Bounds on the spin states of a square-planar d⁶ complex

The cluster has seven orbitals and 10 electrons, with model parameters in eV:
- ion A: orbitals xz, yz, xy, z² and x²−y² at ε = −35.2, with x²−y² raised by 2; U = 8, J = 0.8
- ligand L: orbitals z² and x²−y² at ε = 0; no interaction
Each atom has Σ εᵢnᵢ + U Σ nᵢ↑nᵢ↓, plus Kanamori's (U − 5J/2)nᵢnⱼ − 2J Sᵢ·Sⱼ + J(c†ᵢ↑c†ᵢ↓cⱼ↓cⱼ↑ + h.c.) for each pair of its orbitals. The hopping −t Σσ (c†ᵢσ cⱼσ + h.c.) has t = 0.8 for A(z²)–L(z²); t = 1.36 for A(x²−y²)–L(x²−y²). Ligand orbitals are named after the d orbitals whose symmetry they share.

E(S) is this finite model's lowest energy with total spin S, measured from −119.6 eV, the rounded minimum without hopping. Which spin is lowest, and how much of the Hilbert space does a proof need?

Bounds are rounded outwards (lower ones down, upper ones up, after a tiny safety margin that can shift even round values). Unless stated otherwise, differences and percentages come from the printed numbers, and those marked ≤ are rounded up.

Write n(s) for an atom with n electrons and spin s. The atomic multiplets used below are
- A: 6(2) at −119.6; 6(1) at −117.853; 6(0) at −116.253 and −113.498; 7(3/2) at −115.6 and −113.6; 7(1/2) at −114.724 and −113.2; 8(1) at −106 and −104; 8(0) at −105.978, −104.4 and −102.4
- L: 0 for any filling

Sort the states of spin S into classes by the multiplet on each atom. If a state's parts have lengths xₖ, then ⟨H⟩ ≥ Σ fₖxₖ² − 2Σ τₖₗxₖxₗ, where fₖ is class k's atomic energy and τₖₗ, for l < k, is the norm of the hopping between two classes. So this comparison matrix's lowest eigenvalue bounds E(S) from below. H also conserves the parity of the electron count in each of {A(z²), L(z²)}, {A(x²−y²), L(x²−y²)}, A(xz), A(yz) and A(xy), so each parity sector can have its own matrix, and E(S) is at least the least of their bounds. Numerically a lowest state lies in (even, even, even, even, even) for S = 0, (odd, even, even, even, odd) for S = 1 and (odd, odd, even, odd, odd) for S = 2. There the matrix has 18 classes for S = 0, 13 classes for S = 1 and four classes for S = 2, of which the table lists the main ones.

class | A L | f | τ to earlier rows, S = 0 | τ to earlier rows, S = 1 | τ to earlier rows, S = 2 | x² at the bound, S = 2 | true weight
1 | 6(2) 4(0) | 0 | no such state | no such state | – | 0.924 | 0.924
2 | 6(1) 4(0) | 1.747 | no such state | – | no such state | – | –
3 | 6(0) 4(0) | 3.347 | – | no such state | no such state | – | –
4 | 7(3/2) 3(1/2) | 4 | no such state | 1.53 to 2 | 0.800 to 1 | 0.033 | 0.033
5 | 7(1/2) 3(1/2) | 4.876 | 0.971 to 3 | 0.793 to 2 | no such state | – | –
6 | 7(3/2) 3(1/2) | 6 | no such state | no such state | 1.36 to 1 | 0.042 | 0.042
7 | 6(0) 4(0) | 6.102 | 0.580 to 5 | no such state | no such state | – | –
8 | 7(1/2) 3(1/2) | 6.4 | 1.88 to 3 | 1.08 to 2 | no such state | – | –
9 | 8(1) 2(0) | 13.6 | no such state | 0.653 to 4, 0.936 to 5, 0.462 to 8 | no such state | – | –
10 | 8(1) 2(1) | 13.6 | 1.62 to 5, 0.849 to 8 | 0.462 to 4, 1.32 to 5, 0.653 to 8 | no such state | – | –
11 | 8(0) 2(0) | 13.622 | 1.12 to 5 | no such state | no such state | – | –
12 | 8(0) 2(0) | 15.2 | 0.936 to 5, 0.490 to 8 | no such state | no such state | – | –
13 | 8(1) 2(0) | 15.6 | no such state | 1.57 to 4, 0.105 to 5, 1.11 to 8 | no such state | – | –
14 | 8(0) 2(0) | 17.2 | 0.129 to 5, 1.92 to 8 | no such state | no such state | – | –
the rest | … | … | … | … | … | 0.0007 | 0.0007

With their entries unrounded, the whole matrices' lowest eigenvalues are at least 1.9913, 0.5725 and −0.4423. Next, keep all states below a cut in f. Alone they give an upper bound. Keeping their coupling to the rest, whose own block is replaced by floors from its comparison matrix, gives a lower bound. For S = 2 the cuts keep 4, 5, 17, 25 and 35 of 35 states. The last row is a verified diagonalization, and the others took 0.6 s in all.

method | E(0) | E(1) | E(2)
classes by charge alone | ≥ 1.529 | ≥ 0.385 | ≥ −0.567
classes by multiplet | ≥ 1.792 | ≥ 0.298 | ≥ −0.456
classes by multiplet and parity | ≥ 1.991 | ≥ 0.572 | ≥ −0.443
cut at 1 eV | ≥ 1.991 | ≥ 0.572 | [−0.443, 0.001]
cut at 3 eV | ≥ 1.991 | [0.572, 1.747] | [−0.443, 0.001]
cut at 6 eV | [1.991, 2.876] | [0.572, 0.847] | [−0.443, −0.154]
cut at 10 eV | [1.991, 2.153] | [0.572, 0.678] | [−0.443, −0.431]
cut at 16 eV | [2.005, 2.048] | [0.592, 0.593] | [−0.443, −0.442]
all states | [2.0072, 2.0073] | [0.5921, 0.5922] | [−0.4423, −0.4422]

For S = 2 the multiplet bound in the sector shown is tight to 10⁻⁶ eV before rounding. Finer classes needn't help: for S = 1, splitting the charge classes by multiplet lowers the bound. The ground state is a quintet, and the triplet is 1034.3 to 1034.5 meV higher. Given its upper bound, the rows down to classes by charge alone already exclude the other spins shown.

With every hopping scaled, the bound by multiplet and parity and a numerical eigenvector give these brackets.

factor | E(0) | E(1) | E(2) | width/|E(2)|
0.25 | [3.23875, 3.23920] | [1.65533, 1.65548] | [−0.02916, −0.02915] | ≤0.04%
0.5 | [2.9438, 2.9463] | [1.4026, 1.4047] | [−0.11528, −0.11527] | ≤0.01%
1.5 | [0.749, 0.797] | [−0.521, −0.456] | [−0.93795, −0.93794] | ≤0.01%
2 | [−0.679, −0.579] | [−1.781, −1.644] | [−1.55856, −1.55855] | ≤0.01%